Bounds on the magnetization of the depleted Kondo model on a chain with triangles and four sites per cell at n = 1

Spin-½ electrons move on an infinite one-dimensional lattice with sites A, B, C and D in each cell. Each site i of kind A, B or C also has a localized spin ½, labelled i′. Each cell's bonds, with the far end's cell offset in brackets, are of three types:
  α: A–B, A–C, B–C
  β: A–D, B–D, C–D
  γ: D–D(1)
Coordination numbers are 3 for A, B and C, and 5 for D.

  H = −Σ_bonds t T_ij + Σ_sites J_K S_i·S_i′,

with T_ij = Σ_σ (c†_iσ c_jσ + h.c.), n_i = n_i↑ + n_i↓ and S_i the spin at i. Here t = 1; J_K = −2 on A, B and C; J_K = 0 on D. There is n = 1 electron per site. Let m be twice the total Sᶻ per site, and e(m) the lowest energy per site at that m. How large can m be in a ground state, with and without a field term −b m?

Bounds are rounded outwards (lower ones down, upper ones up), and the lines' intercepts down; a tiny safety margin can shift even round values. Percentages come from the printed numbers, and the percentage of saturation is rounded up.

Lower bounds come from Anderson's argument. In a symmetry-averaged state equivalent terms have equal means, so one cell of H − μ Σ n_i − 2bSᶻ has the same mean as any cluster operator h with the same total coefficient for each type of term. That mean is at least the lowest level of h over all particle numbers, or the sum of these if several clusters share h. The equivalent sites are A ~ B ~ C. The coefficients are optimized on the sites A0 B0 D0 (I) and A0 D0 D1 (II), and then on A0 B0 C0 D0 D1, in 1 s a point. Sites are named by position, so B1 is site B of cell 1. Upper bounds are from matrix-product states of bond dimension up to 56. The gap between the two is given relative to the energy 1.060 that the lowest trial state gains over uncorrelated sites, filled at random so as to minimize just the on-site terms. These have energy −0.375.

At m = 1/4, with sites numbered from 1 as listed, the coefficients on three sites, at μ = 1.56 and b = 0.04, round to
  h on I = −3 T_12 − 2.79(T_13 + T_23)/2 − 6(S_1·S_1′ + S_2·S_2′)/2 − 4.7(n_1 + n_2)/2 − 0.65 n_3 − 0.24(Sᶻ_1 + Sᶻ_2)/2 − 0.24(Sᶻ_1′ + Sᶻ_2′)/2 + 0.02 Sᶻ_3.
  h on II = −0.21 T_12 − T_23 + 0.02 n_1 − 0.47 n_2 − 0.44 n_3 − 0.06 Sᶻ_2 − 0.04 Sᶻ_3.
With 0, 1, 2, … electrons the lowest levels are about −0.12, −6.91, −12.447, −12.453, −12.447, −12.28, −10.82 on I; 0.00, −1.50, −2.941, −2.946, −2.949, −2.39, −1.78 on II. The proved minima give e ≥ [−12.4529 − 2.9489 + 1.56 × 4 + 0.04]/4 ≥ −2.281. A separate certificate, not shown, has less rounded coefficients, and its own minima over all particle numbers give −2.279.

At m = 3/2, the coefficients on three sites, at μ = −0.46 and b = 3.05, round to
  h on I = −3 T_12 − 2.36(T_13 + T_23)/2 − 1.72(S_1·S_1′ + S_2·S_2′)/2 + 2.36(n_1 + n_2)/2 + 0.36 n_3 − 15.89(Sᶻ_1 + Sᶻ_2)/2 − 7.69(Sᶻ_1′ + Sᶻ_2′)/2 − 1.65 Sᶻ_3.
  h on II = −0.64 T_12 − T_23 − 4.28 S_1·S_1′ − 0.98 n_1 + 0.1 n_2 − 2.41 Sᶻ_1 − 10.61 Sᶻ_1′ − 2.45 Sᶻ_2 − 2 Sᶻ_3.
The levels are about −3.85, −10.316, −10.324, −10.325, −10.319, −6.77, 1.59 on I; −5.31, −8.77, −10.685, −10.685, −10.681, −9.47, −7.07 on II. The proved minima give e ≥ [−10.3251 − 10.6855 − 0.46 × 4 + 3.05 × 6]/4 ≥ −1.138. A separate certificate with less rounded coefficients gives −1.137.

The table's other lower bounds, including all those on 5 sites, come from separate certificates that are not shown. Unless stated otherwise, what follows uses the better lower bound in each row. Full polarization is m = 7/4. Each certificate holds at every m, as a line of slope b below e(m).
m | lower bound, 3 sites | lower bound, 5 sites | upper bound | gap | the better bound's line
0 | −2.285 | −1.637 | −1.434 | 19% | −1.637
1/4 | −2.279 | −1.635 | −1.435 | 19% | −1.638 + 0.01m
3/4 | −2.257 | −1.624 | −1.429 | 18% | −1.657 + 0.043m
1 | −2.149 | −1.614 | −1.421 | 18% | −1.657 + 0.043m
5/4 | −1.762 | −1.502 | −1.376 | 12% | −2.465 + 0.77m
3/2 | −1.137 | −1.137 | −1.013 | 12% | −5.705 + 3.045m
The fully polarized state is a single product state, with e(7/4) = −0.375 exactly.

Without a field, no line may lie above a trial energy at the ground state's m. Here the state with m = 1/4 reaches −1.435, so m ≤ (−1.435 + 2.465)/0.77 ≤ 1.34. That is 77% of saturation at most. By convexity and spin reversal e(0) is the minimum, so full polarization costs at least −0.375 + 1.435 = 1.06 and at most −0.375 + 1.637 = 1.262 per site. To beat the state with m = 3/2, saturation needs b ≥ (−0.375 + 1.013)/0.25 ≥ 2.552.

In a field, m minimizes e − bm. A line a + sm and a trial value Φ of e − bm then require a + (s − b)m ≤ Φ.
  At b = 0.6 the state with m = 5/4 reaches −2.126, so m ≥ (−2.126 + 1.657)/(0.043 − 0.6) ≥ 0.84 and m ≤ (−2.126 + 5.705)/(3.045 − 0.6) ≤ 1.47.
  At b = 1.2 the state with m = 5/4 reaches −2.876, so m ≥ (−2.876 + 1.657)/(0.043 − 1.2) ≥ 1.05 and m ≤ (−2.876 + 5.705)/(3.045 − 1.2) ≤ 1.54.
  At b = 1.8 the state with m = 3/2 reaches −3.713, so m ≥ (−3.713 + 2.465)/(0.77 − 1.8) ≥ 1.21 and m ≤ (−3.713 + 5.705)/(3.045 − 1.8) ≤ 1.60.
  At b = 2.4 the state with m = 3/2 reaches −4.613, so m ≥ (−4.613 + 2.465)/(0.77 − 2.4) ≥ 1.31 and m ≤ (−4.613 + 5.705)/(3.045 − 2.4) ≤ 1.70.

Convexity also brackets the field that holds a given m between chords (lower limits under 0.01 are left out):
  m = 1/4: b ≤ (−1.376 + 1.635) ≤ 0.26
  m = 3/4: b ≤ (−1.376 + 1.624)/0.5 ≤ 0.50
  m = 1: b ≤ (−1.376 + 1.614)/0.25 ≤ 0.96
  m = 5/4: b ≤ (−1.013 + 1.502)/0.25 ≤ 1.96
  m = 3/2: b ≥ (−1.137 + 1.376)/0.25 ≥ 0.95 and b ≤ (−0.375 + 1.137)/0.25 ≤ 3.05